The hyperfine ground state of a colour centre with 15 nuclei

A spin 1, S₁, has H = Σ A S₁·I (model values, MHz) with 1 × ²⁹Si (I = 1/2, A = 50), 2 × ¹³C (I = 1/2, A = 5), 3 × ¹³C (I = 1/2, A = 4), 6 × ¹³C (I = 1/2, A = −1) and 3 × ¹³C (I = 1/2, A = −6). Bound the lowest energy E₀.

Bounds are rounded outwards (lower ones down, upper ones up), term by term in the sums for δ. Errors come from the printed bounds.

E₀ is at least the sum of the minima of H's parts, and for spins a ≤ b a dot product lies between −a(b+1) and ab. Nucleus by nucleus, E₀ ≥ −50×(1/2)×(1 + 1) − 2×5×(1/2)×(1 + 1) − 3×4×(1/2)×(1 + 1) − 6×1×1×(1/2) − 3×6×1×(1/2) = −84.

Call the groups' total spins S₂ to S₆. A star of bonds has no sign problem, so by Perron–Frobenius the ground state has each at its largest size, K = 1/2 for S₂, 2×1/2 = 1 for S₃, 3×1/2 = 3/2 for S₄, 6×1/2 = 3 for S₅ and 3×1/2 = 3/2 for S₆. Lieb–Mattis gives its total spin, S = |1/2 + 1 + 3/2 − 3 − 3/2 − 1| = 5/2. The collinear state gives E₀ ≤ −1×(50×1/2 + 5×1 + 4×3/2 + 1×3 + 6×3/2) = −48, and group by group E₀ ≥ −50×(1/2)×(1 + 1) − 5×1×(1 + 1) − 4×1×(3/2 + 1) − 1×1×3 − 6×1×(3/2) = −82.

Slice the couplings into nested layers, each with one coupling to a sum of spins S(…):
  45 S₁·S₂ ≥ −45×(1/2)×(1 + 1) = −45
  S₁·S(2,3) ≥ −1×1×(3/2 + 1) = −2.5
  4 S₁·S(2,3,4) ≥ −4×1×(3 + 1) = −16
  −S₁·S₅ ≥ −1×1×3 = −3
  −6 S₁·S₆ ≥ −6×1×(3/2) = −9
So E₀ ≥ −75.5.

The negative couplings give at least −12, and the positive ones can be treated another way. Split S₁ into 2 spins 1/2, and minimize each alone. For spin 1/2 and A > 0 the ground state has every group up and the central spin down, mixed with single flip-flops. Its energy is −ΣAK/2 − δ, where the secular equation reads δ = Σ A²K/(2ΣAK + 2δ − A). Here 2ΣAK = 72 and A²K = 50²×1/2 = 1250, 5²×1 = 25, 4²×3/2 = 24. The right side falls with δ, so upper and lower bounds alternate, starting from half the largest A:
  δ ≤ 25 gives δ ≥ 1250/72 + 25/117 + 24/118 ≥ 17.36 + 0.21 + 0.2 = 17.77
  δ ≥ 17.77 gives δ ≤ 1250/57.54 + 25/102.54 + 24/103.54 ≤ 21.73 + 0.25 + 0.24 = 22.22
  δ ≤ 22.22 gives δ ≥ 1250/66.44 + 25/111.44 + 24/112.44 ≥ 18.813 + 0.224 + 0.213 = 19.25
  δ ≥ 19.25 gives δ ≤ 1250/60.5 + 25/105.5 + 24/106.5 ≤ 20.662 + 0.237 + 0.226 = 21.125
So E₀ ≥ −12 − 2×(72/4 + 21.125) = −90.25. That does not improve on the layers.

From above, couple spins of sizes a and b to c (a ⊗ b → c), step by step. In a coupled state Sᵢ acts as gᵢS(X) (projection theorem), with g = 1 at first. Joining X to Y adds the energy G times the product S(X)·S(Y), where G = Σ A gᵢgⱼ over the bonds between them:
  Align S(3,4) to 5/2: g = 2/5 for spin 1 and 3/5 for spin 3/2.
  S₁ with S₂, 1 ⊗ 1/2 → 1/2: product (0.75 − 2 − 0.75)/2 = −1, G = 50, energy −50; g scales by (2 − 1)/0.75 = 4/3 and −1/3.
  S(1,2) with S₆, 1/2 ⊗ 3/2 → 2: product (6 − 0.75 − 3.75)/2 = 0.75, G = −6×(4/3) = −8, energy −6; g scales by (0.75 + 0.75)/6 = 1/4 and 3/4.
  S(1,2,6) with S(3,4), 2 ⊗ 5/2 → 1/2: product (0.75 − 6 − 8.75)/2 = −7, G = 5×(1/3)×(2/5) + 4×(1/3)×(3/5) = 22/15, energy −154/15; g scales by (6 − 7)/0.75 = −4/3 and 7/3.
  S(1,2,3,4,6) with S₅, 1/2 ⊗ 3 → 5/2: product (8.75 − 0.75 − 12)/2 = −2, G = −1×(−4/9) = 4/9, energy −8/9.
So E₀ ≤ −50 − 6 − 154/15 − 8/9 = −3022/45, with S = 5/2.

Diagonalizing 197 states certifies −69.501 ≤ E₀ ≤ −69.500 MHz. Measured from the upper end, and relative to the 21.5 that it gains below the collinear state, the errors are 67% for nuclei, 58% for groups, 28% for layers, 96.5% for δ and 11% for the coupled state. At total Sᶻ = 5/2, ⟨Sᶻ⟩ ≈ 0.486 for S₁, −0.179 for S₂, −0.638 for S₃, −0.978 for S₄, 2.761 for S₅ and 1.048 for S₆.